The anatomy of a DQG certificate for aminodiacetylene (C₄H₃N) with C4–N at 2.7 Å, (10e, 10o)

The model geometry is Cs, with these bond lengths in Å: C1–C2 1.20; C2–C3 1.35; C3–C4 1.22; C4–N 1.33; C1–H1 1.05; N–H2, N–H3 1.04. Angles: C2–C1–H1 180°, C1–C2–C3 180°, C2–C3–C4 180°, C3–C4–N 180°, H2–N–C4 115°, H2–N–H3 109°. From there C4–N is set to 2.7 Å, the pieces moving rigidly. H is the Coulomb Hamiltonian of 10 electrons in the 10 natural orbitals of a ¹A′ CASSCF/6-31G solution, with 12 inner orbitals (11 a′, 1 a″) kept full. This finite model is defined by its integrals in double precision, and its lower bounds say nothing about the continuum.

Orbitals (Cs labels; main atomic weights):
1 (a′), 2 (a″): π(C1–C2, C2–C3); C2 2p 44%, C1 2p 30%
3 (a′), 4 (a″): π(C3–C4); C4 2p 42%, C3 2p 31%
5 (a′): σ(C4–N); N 2p 49%, C4 2p 29%
6 (a′): σ*(C4–N); N 2p 51%, C4 2p 26%
7 (a″), 8 (a′): π*(C3–C4); C4 2p 42%, C3 2p 26%, C1 2p 23%
9 (a′), 10 (a″): π*(C1–C2, C2–C3); C2 2p 41%, C1 2p 27%, C3 2p 23%

The determinant Φ with occupations |2222200000⟩ lies at −207.1423 hartree. E is H's lowest singlet eigenvalue, in millihartree (mEh) from there, and −E will be called the correlation energy. Which spin and symmetry blocks of the D, Q and G conditions carry the lower bound, and which squares hold its slack?

Energy bounds are rounded outwards (lower ones down, upper ones up). The gaps and percentages that follow come from the printed numbers, except the channels' shares in Φ and Ψ, which are rounded to add up to 100%.

⟨H⟩ is linear in the one- and two-electron density matrices (the moments), so its minimum under conditions that every state obeys is a lower bound, here certified in interval arithmetic. The minimizing moments are called the optimum. With annihilators a, occupations n = a†a and their total N, ⟨B†B⟩ ≥ 0 for any linear combination B of monomials aa (D), a†a† (Q) or a†a (G). The moments are spin-invariant, and obey the sum rules ⟨X(N − 10)⟩ = ⟨XS_z⟩ = 0 for X = 1 or a†a. So the 10 electrons form 15 singlet and 30 triplet pairs, as do the 10 holes. The singlet operators are P(p,q) = (a_p↑a_q↓ + a_q↑a_p↓)/√2, P(p,p) = a_p↑a_p↓ and C(p,q) = (a†_p↑a_q↑ + a†_p↓a_q↓)/√2, and the triplets are represented by R(p,q) = a_p↑a_q↑ and M(p,q) = a†_p↑a_q↓. Each condition thus splits into a singlet and a triplet channel, which are matrices with a row for each operator.

Full CI (9,772 ¹A′ functions) gives a state Ψ with the leading weights |2222200000⟩ 0.563, |2222020000⟩ 0.265, |2212110100⟩ 0.017, |2221111000⟩ 0.017, |2211201100⟩ 0.012, |2220202000⟩ 0.011 and occupations 1.945, 1.945, 1.892, 1.892, 1.342, 0.658, 0.113, 0.113, 0.049, 0.049. With such a weight, Φ may lie well above the Hartree–Fock determinant, which would make relative gaps look smaller. Ψ proves E ≤ −316.2 and is numerically exact, so a lower bound's gap to that is its own slack. DQG gives E ≥ −348.6 in 2.0 s, a gap of 32.4 mEh, or 10% of the correlation energy.

The multipliers found write H − L = Σ w B†B, with L the bound and w ≥ 0 in mEh, up to the sum rules and the spin average. So in Φ the squares add up to −L = 348.6 mEh. These are the largest, with the leading terms of each normalized B (all such details are uncertified).
block | terms of B that annihilate Φ | its other terms | w | ⟨B†B⟩ in Φ | product
G singlet A′ | 0.50 C(5,6) + 0.30 C(6,6) + 0.26 C(1,9) + … | 0.35 C(6,5) + 0.29 C(5,5) + 0.11 C(7,4) − 0.11 C(8,3) − 0.08 C(1,1) + … | 543 | 0.16 | 86.9
G singlet A′ | 0.40 C(4,10) + 0.40 C(3,9) + 0.39 C(2,7) + … | −0.20 C(5,5) + 0.13 C(7,2) − 0.13 C(8,1) + 0.12 C(9,3) + 0.12 C(10,4) + … | 900 | 0.079 | 71.1
G singlet A′ | 0.49 C(2,10) + 0.49 C(1,9) − 0.27 C(6,6) + … | −0.27 C(5,5) − 0.17 C(6,5) + 0.13 C(4,4) + 0.13 C(3,3) + 0.11 C(9,1) + … | 592 | 0.068 | 40.3
Q singlet A′ | 0.63 P†(5,6) − 0.59 P†(5,5) + 0.12 P†(4,7) + … | −0.43 P†(6,6) + … | 211 | 0.19 | 40.1
That is 68% of the sum.

In Ψ they add up to the gap, and the bound would be exact if every B annihilated Ψ. These are the largest there.
block | terms of B that annihilate Φ | its other terms | w | ⟨B†B⟩ in Ψ | product
G singlet A′ | 0.49 C(2,10) + 0.49 C(1,9) − 0.27 C(6,6) + … | −0.27 C(5,5) − 0.17 C(6,5) + 0.13 C(4,4) + 0.13 C(3,3) + 0.11 C(9,1) + … | 592 | 0.0038 | 2.25
G singlet A′ | 0.40 C(4,10) + 0.40 C(3,9) + 0.39 C(2,7) + … | −0.20 C(5,5) + 0.13 C(7,2) − 0.13 C(8,1) + 0.12 C(9,3) + 0.12 C(10,4) + … | 900 | 0.0024 | 2.16
G singlet A′ | 0.33 C(8,9) − 0.33 C(7,10) − 0.31 C(3,8) + … | −0.23 C(5,5) + 0.20 C(1,1) + 0.20 C(2,2) + 0.10 C(7,4) − 0.10 C(8,3) + … | 1438 | 0.0015 | 2.16
G singlet A′ | 0.50 C(5,6) + 0.30 C(6,6) + 0.26 C(1,9) + … | 0.35 C(6,5) + 0.29 C(5,5) + 0.11 C(7,4) − 0.11 C(8,3) − 0.08 C(1,1) + … | 543 | 0.0027 | 1.47
That is 25% of the sum.

Each channel's share of those two sums, over all its squares before rounding, and the bound without it:
channel | rows | in Φ | in Ψ | E ≥ without it | factor on the gap
D singlet | 55 | 6% | 12% | −357.1 | ×1.26
D triplet | 45 | < 1% | 13% | −352.4 | ×1.12
Q singlet | 55 | 18% | 8% | −362.6 | ×1.43
Q triplet | 45 | < 1% | 2% | −349.2 | ×1.02
G singlet | 100 | 69% | 50% | −3066 | ×84.9
G triplet | 100 | 7% | 15% | −360.9 | ×1.38

Without the G singlet, the optimum violates G, for example on orbitals 2 [π(C1–C2, C2–C3)], 4 [π(C3–C4)], 7, 8 [π*(C3–C4)] and 9, 10 [π*(C1–C2, C2–C3)]. Take B₁ = a†₂↑a₄↑, B₂ = a†₉↑a₈↑ and B₃ = a†₁₀↓a₇↓.
rounded mean of | Ψ | optimum
B₁†B₁ = (1−n₂↑)n₄↑ = n₄↑ − n₂↑n₄↑ | 0.026 | 0.346
B₂†B₂ = n₈↑(1−n₉↑) = n₈↑ − n₈↑n₉↑ | 0.055 | 0.327
B₃†B₃ = n₇↓(1−n₁₀↓) = n₇↓ − n₇↓n₁₀↓ | 0.055 | 0.327
B₁†B₂ = a†₄↑a₂↑a†₉↑a₈↑ = a†₄↑a†₉↑a₈↑a₂↑ | 0.003 | 0.293
B₁†B₃ = a†₄↑a₂↑a†₁₀↓a₇↓ = a†₄↑a†₁₀↓a₇↓a₂↑ | −0.014 | −0.284
B₂†B₃ = a†₈↑a₉↑a†₁₀↓a₇↓ = −a†₈↑a†₁₀↓a₉↑a₇↓ | −0.003 | 0.234
For B = B₁ − B₂ + B₃, the last column gives ⟨B†B⟩ = 0.346 + 0.327 + 0.327 − 2×0.293 − 2×0.284 − 2×0.234 = −0.622, against 0.108 in Ψ.

Without the Q singlet, the optimum violates Q, for example on orbitals 3, 4 [π(C3–C4)]. Take B₁ = a†₃↑a†₃↓ and B₂ = a†₄↑a†₄↓.
rounded mean of | Ψ | optimum
B₁†B₁ = (1−n₃↑)(1−n₃↓) = 1 − n₃↑ − n₃↓ + n₃↑n₃↓ | 0.023 | −0.019
B₂†B₂ = (1−n₄↑)(1−n₄↓) = 1 − n₄↑ − n₄↓ + n₄↑n₄↓ | 0.023 | −0.019
B₁†B₂ = a₃↓a₃↑a†₄↑a†₄↓ = a†₄↑a†₄↓a₃↓a₃↑ | 0.005 | −0.049
The last column's −0.019 for B₁ is already impossible, and the cross term makes it worse. For B = B₁ + B₂, ⟨B†B⟩ = −0.019 − 0.019 − 2×0.049 = −0.136, against 0.056 in Ψ.

Without the G triplet, the optimum violates G, for example on orbitals 2 [π(C1–C2, C2–C3)], 4 [π(C3–C4)], 7, 8 [π*(C3–C4)] and 9, 10 [π*(C1–C2, C2–C3)]. Take B₁ = a†₂↑a₄↓, B₂ = a†₇↑a₁₀↓ and B₃ = a†₈↑a₉↓.
rounded mean of | Ψ | optimum
B₁†B₁ = (1−n₂↑)n₄↓ = n₄↓ − n₂↑n₄↓ | 0.020 | 0.013
B₂†B₂ = (1−n₇↑)n₁₀↓ = n₁₀↓ − n₇↑n₁₀↓ | 0.016 | 0.007
B₃†B₃ = (1−n₈↑)n₉↓ = n₉↓ − n₈↑n₉↓ | 0.016 | 0.007
B₁†B₂ = a†₄↓a₂↑a†₇↑a₁₀↓ = a†₄↓a†₇↑a₁₀↓a₂↑ | −0.006 | −0.012
B₁†B₃ = a†₄↓a₂↑a†₈↑a₉↓ = a†₄↓a†₈↑a₉↓a₂↑ | −0.001 | 0.005
B₂†B₃ = a†₁₀↓a₇↑a†₈↑a₉↓ = −a†₈↑a†₁₀↓a₉↓a₇↑ | 0.002 | 0.008
For B = B₁ + B₂ − B₃, the last column gives ⟨B†B⟩ = 0.013 + 0.007 + 0.007 − 2×0.012 − 2×0.005 − 2×0.008 = −0.023, against 0.038 in Ψ.

Without the D singlet, the optimum violates D, for example on orbitals 2 [π(C1–C2, C2–C3)], 4 [π(C3–C4)] and 10 [π*(C1–C2, C2–C3)]. Take B₁ = a₂↓a₂↑, B₂ = a₄↓a₄↑ and B₃ = a₁₀↓a₁₀↑.
rounded mean of | Ψ | optimum
B₁†B₁ = n₂↑n₂↓ | 0.955 | 0.956
B₂†B₂ = n₄↑n₄↓ | 0.915 | 0.858
B₃†B₃ = n₁₀↑n₁₀↓ | 0.008 | 0.011
B₁†B₂ = a†₂↑a†₂↓a₄↓a₄↑ | 0.009 | 0.015
B₁†B₃ = a†₂↑a†₂↓a₁₀↓a₁₀↑ | −0.065 | −0.112
B₂†B₃ = a†₄↑a†₄↓a₁₀↓a₁₀↑ | −0.040 | −0.069
For B = B₁ + B₂ + 8B₃, the last column gives ⟨B†B⟩ = 0.956 + 0.858 + 64×0.011 + 2×0.015 − 16×0.112 − 16×0.069 = −0.348, against 0.720 in Ψ.

Without the D triplet, the optimum violates D, for example on orbitals 2 [π(C1–C2, C2–C3)], 4 [π(C3–C4)], 7 [π*(C3–C4)] and 10 [π*(C1–C2, C2–C3)]. Take B₁ = a₇↑a₄↑ and B₂ = a₁₀↑a₂↑.
rounded mean of | Ψ | optimum
B₁†B₁ = n₄↑n₇↑ | 0.022 | 0.008
B₂†B₂ = n₂↑n₁₀↑ | 0.012 | 0.002
B₁†B₂ = a†₄↑a†₇↑a₁₀↑a₂↑ | −0.011 | −0.013
In the last column the cross term's size exceeds the Cauchy–Schwarz limit √(0.008×0.002) = 0.004. For B = B₁ + B₂, ⟨B†B⟩ = 0.008 + 0.002 − 2×0.013 = −0.016, against 0.012 in Ψ.

Dropping a single symmetry block of G gives these lower bounds, and factors on the gap.
symmetry | rows | singlet | triplet
A′ | 52 | −3029 (×83.7) | −360.5 (×1.37)
A″ | 48 | −359.6 (×1.34) | −348.9 (×1.01)